Stability against breakup of charges (−1, −1, +4, −1) of masses (5, 5, 2, 1) in a plane

Four point charges move in a continuous plane, with H = Σ pᵢ²/2mᵢ + Σᵢ<ⱼ qᵢqⱼ/rᵢⱼ and ħ = 1. Particles 1 to 4 have charges −1, −1, +4, −1 and masses 5, 5, 2, 1. E is the bottom of the spectrum, at zero total momentum, with identical particles symmetric in space. Labels such as 13 name groups of particles. Is there a bound state, and by how much?

All bounds are rounded outwards (lower ones down, upper ones up). Percentages come from the printed numbers and, except the first trial function's, are rounded down.

By the HVZ theorem the continuum starts at the lowest breakup into two fragments. A trial energy proves binding only against lower bounds on those. A fragment with no attraction counts as 0, and a pair with attraction −g/r and ν = 1/mᵢ + 1/mⱼ has −2g²/ν. Triples are bounded below by a verified local energy (Barta) or by their pairs. Upper bounds come from Gaussians or from their own breakups. Rounded outwards:
13, 23: g = 4, ν = 0.7, energy [−45.715, −45.714]
34: g = 4, ν = 1.5, energy [−21.334, −21.333]
123: [−85.869, −85.621], at least 87% below its pair 13
134, 234: [−61.075, −60.875], at least 33% below its pair 13

The breakups, up to symmetry, are:
fragments | their charges | energy
123 + 4 | +2, −1 | [−85.869, −85.621]
134 + 2 | +2, −1 | [−61.075, −60.875]
13 + 24 | +3, −2 | [−45.715, −45.714]
12 + 34 | −2, +3 | [−21.334, −21.333]
124 + 3 | −3, +4 | 0
The lowest is 123 + 4. If the lowest breakup has oppositely charged fragments, their 1/r tail binds them. Here every breakup is of that type. So the system is bound whatever a trial function gives.

A first trial function is exp(−Σ aᵢⱼrᵢⱼ²), with a₁₃ = a₂₃ = 42, a₃₄ = 3.4 and the rest zero. Its kinetic energy is Σaν ≈ (2 × 42 × 0.7 + 3.4 × 1.5) ≈ 63.9. Each ⟨1/r⟩ is √(2π/Ω), where Ω is the pair's resistance in a network of conductances aᵢⱼ: Ω₁₂ = 0.04762, Ω₁₃ = Ω₂₃ = 0.02381, Ω₁₄ = Ω₂₄ = 0.3179, Ω₃₄ = 0.2941. The potential energy is 11.49 − 8 × 16.24 + 2 × 4.446 − 4 × 4.622 ≈ −128.0. The total, about −64.1, is 25% short of −85.869.

Sums of such Gaussians, symmetrized and with every aᵢⱼ locally optimized as a random search adds terms, under a growing cap on their widths, give in ball arithmetic the upper bounds U. Margins are relative, and rounded down.
Gaussians | U | margin below −85.869 | below −85.621 (no proof) | seconds
1 | −78.1 | −9.05% | −8.79% | 0.03
3 | −90.0 | 4.81% | 5.11% | 0.1
8 | −92.8 | 8.07% | 8.38% | 0.5
20 | −93.637 | 9.04% | 9.36% | 1.4
60 | −93.762 | 9.19% | 9.50% | 3.4
200 | −93.770 | 9.20% | 9.51% | 13

U first passes −85.869 with three Gaussians. The system is bound, by at least 7.90. A separate splitting of H into triples gives E ≥ −95.69, so the binding energy is at most 10.1.

In the last trial state (⟨1/r⟩ is rounded so as to raise the energy, and ⟨r⟩ is uncertified):
pairs | qᵢqⱼ | ⟨1/r⟩ | ⟨r⟩ | ⟨r⟩ of the pair alone
12 | +1 | 15.737 | 0.104 | –
13, 23 | −4 | 23.175 | 0.0850 | 0.0875
14, 24 | +1 | 6.7693 | 0.268 | –
34 | −4 | 7.8525 | 0.260 | 0.188